Classical spins with Kitaev and off-diagonal terms on the square-octagon lattice, with J₁, J₂, K₂ and Γ₂

The infinite square-octagon lattice consists of the integer points (x, y) with exactly one coordinate divisible by 3, with metric R² = x² + y². Each site has a classical unit vector S in three dimensions, and each pair of class 1 has the energy J₁ S·S′ and each pair of class 2 has the energy J₂ S·S′ + K₂ S_γS′_γ − Γ₂ n_αn_β(S_αS′_β + S_βS′_α). For the separation (x, y) from S to S′, n is the shortest integer vector along (x, y, 0), γ is the axis on which n vanishes, and α, β are the axes on which n is not zero.

class | R² | example | pairs per site
1 | 1 | (1,0) to (2,0) | 1/2
2 | 2 | (1,0) to (0,1) | 1

Bound the ground-state energy per site, E₀, for (J₁, J₂, K₂, Γ₂) = (5, −1, −2, 3), (−5, 2, −3, −2), (3, 1, −1, 1) and (4, 3, −1, −1).

Lower bounds given as decimals are rounded down. Gaps come from the printed bounds.

The Luttinger–Tisza method relaxes |S| = 1 on every site to ⟨|S|²⟩ = 1 on average. The energy is then a quadratic form in Fourier modes, so E₀ ≥ min λ(k), where λ is the lowest eigenvalue of Λ = ½ Σ M e^(ik·r), summed over the separations r from one sublattice to another, with M the matrix of a bond S·MS′. Here k·r = ux + vy, and the sublattices are those of (0,1), (1,0), (0,2) and (2,0). The nonzero upper entries are
Λ(1x,2x) = Λ(1y,2y) = (1/2)J₂ e^(i(u−v))
Λ(1x,2y) = Λ(1y,2x) = (1/2)Γ₂ e^(i(u−v))
Λ(1x,3x) = Λ(1y,3y) = Λ(1z,3z) = (1/2)J₁ e^(iv)
Λ(1x,4x) = Λ(1y,4y) = Λ(2x,3x) = Λ(2y,3y) = (1/2)J₂ e^(i(−u−v))
Λ(1x,4y) = Λ(1y,4x) = Λ(2x,3y) = Λ(2y,3x) = −(1/2)Γ₂ e^(i(−u−v))
Λ(1z,2z) = (1/2)J₂ e^(i(u−v)) + (1/2)K₂ e^(i(u−v))
Λ(1z,4z) = Λ(2z,3z) = (1/2)J₂ e^(i(−u−v)) + (1/2)K₂ e^(i(−u−v))
Λ(2x,4x) = Λ(2y,4y) = Λ(2z,4z) = (1/2)J₁ e^(iu)
Λ(3x,4x) = Λ(3y,4y) = (1/2)J₂ e^(i(−u+v))
Λ(3x,4y) = Λ(3y,4x) = (1/2)Γ₂ e^(i(−u+v))
Λ(3z,4z) = (1/2)J₂ e^(i(−u+v)) + (1/2)K₂ e^(i(−u+v))

Symmetric points of the zone, with some exact eigenvalues, are:
k₁ = (0°, 0°): (−J₁ − 2Γ₂)/2 (×2), (J₁ − 2J₂ − 2K₂)/2, (J₁ − 2J₂)/2 (×2), −J₁/2 (×2), (2Γ₂ − J₁)/2 (×2), (J₁ + 2J₂)/2 (×2), (J₁ + 2J₂ + 2K₂)/2
k₂ = (60°, 0°): −J₁/2, J₁/2, and ten more
k₃ = (60°, 60°): (−J₁ − 2J₂ − 2K₂)/2, (−J₁ − 2J₂)/2 (×2), (J₁ − 2Γ₂)/2 (×2), J₁/2 (×2), (2J₂ − J₁)/2 (×2), (2J₂ + 2K₂ − J₁)/2, (J₁ + 2Γ₂)/2 (×2)

For (5, −1, −2, 3), the largest singular value of M is 5 in class 1 and 4 in class 2, so term by term E₀ ≥ −(1/2)·5 − 4 = −13/2.
In floating point, λ = −11/2, −3.9051, −11/2 at the symmetric points. The least found is −11/2, at k₁ and k₃. A grid of N steps along each reciprocal period misses at most B(2π/N)²/8, where B sums bounds on Λ's second derivatives in those phases. With B = 13/9, the grids N = 8, 64, 8192 (refined only where needed, in interval arithmetic) each have the least λ = −11/2, and so prove E₀ ≥ −5.62, −5.5018, −5.5001, in 0.4 s.
Coplanar spins with periods (3,0), (0,3), pointing along [−1,0,0] at (1,0); [0,1,0] at (0,1); [1,0,0] at (2,0); [0,−1,0] at (0,2), have energies per site, coupling by coupling, of (−5/2, 0, 0, −3) and E = −11/2. So −5.5001 ≤ E₀ ≤ −11/2. Relative to the size of the upper bound, the gaps were 18% (terms) and 0.0018% (Luttinger–Tisza, all from the grid and rounding).

For (−5, 2, −3, −2), the largest singular value of M is 5 in class 1 and 4 in class 2, so term by term E₀ ≥ −(1/2)·5 − 4 = −13/2.
Here λ = −9/2, −3.2016, −9/2 at the symmetric points. The least found is −9/2, at k₁ and k₃. With B = 13/9, the grids N = 8, 64, 2048 each have the least λ = −9/2, and so prove E₀ ≥ −4.62, −4.5018, −4.5001, in 10 s.
Collinear spins with periods (3,0), (0,3), pointing along [0,1,0] at (1,0), (2,0); [0,−1,0] at (0,1), (0,2), have energies (−5/2, −2, 0, 0) and E = −9/2. So −4.5001 ≤ E₀ ≤ −9/2. The gaps were 44% (terms) and 0.0022% (Luttinger–Tisza, all from the grid and rounding).

For (3, 1, −1, 1), the largest singular value of M is 3 in class 1 and 2 in class 2, so term by term E₀ ≥ −(1/2)·3 − 2 = −7/2.
Here λ = −5/2, −1.8028, −5/2 at the symmetric points. The least found is −5/2, at k₁ and k₃. With B = 7/9, the grids N = 8, 64, 2048 each have the least λ = −5/2, and so prove E₀ ≥ −2.560, −2.5010, −2.5001, in 10 s.
Coplanar spins with periods (3,0), (0,3), pointing along [−1,0,0] at (1,0); [0,1,0] at (0,1); [1,0,0] at (2,0); [0,−1,0] at (0,2), have energies (−3/2, 0, 0, −1) and E = −5/2. So −2.5001 ≤ E₀ ≤ −5/2. The gaps were 40% (terms) and 0.0040% (Luttinger–Tisza, all from the grid and rounding).

For (4, 3, −1, −1), the largest singular value of M is 4 in class 1 and 4 in class 2, so term by term E₀ ≥ −(1/2)·4 − 4 = −6.
Here λ = −3, −3.6056, −5 at the symmetric points. The least found is −5, at k₃. With B = 4/3, the grids N = 8, 64, 8192 each have the least λ = −5, and so prove E₀ ≥ −5.11, −5.0017, −5.0001.
Collinear spins with periods (3,3), (3,−3), pointing along [0,−1,0] at (1,0), (0,2), (−1,0), (3,1); [0,1,0] at (0,1), (2,0), (0,−1), (4,0), have energies (−2, −3, 0, 0) and E = −5. So −5.0001 ≤ E₀ ≤ −5. The gaps were 20% (terms) and 0.0020% (Luttinger–Tisza, all from the grid and rounding).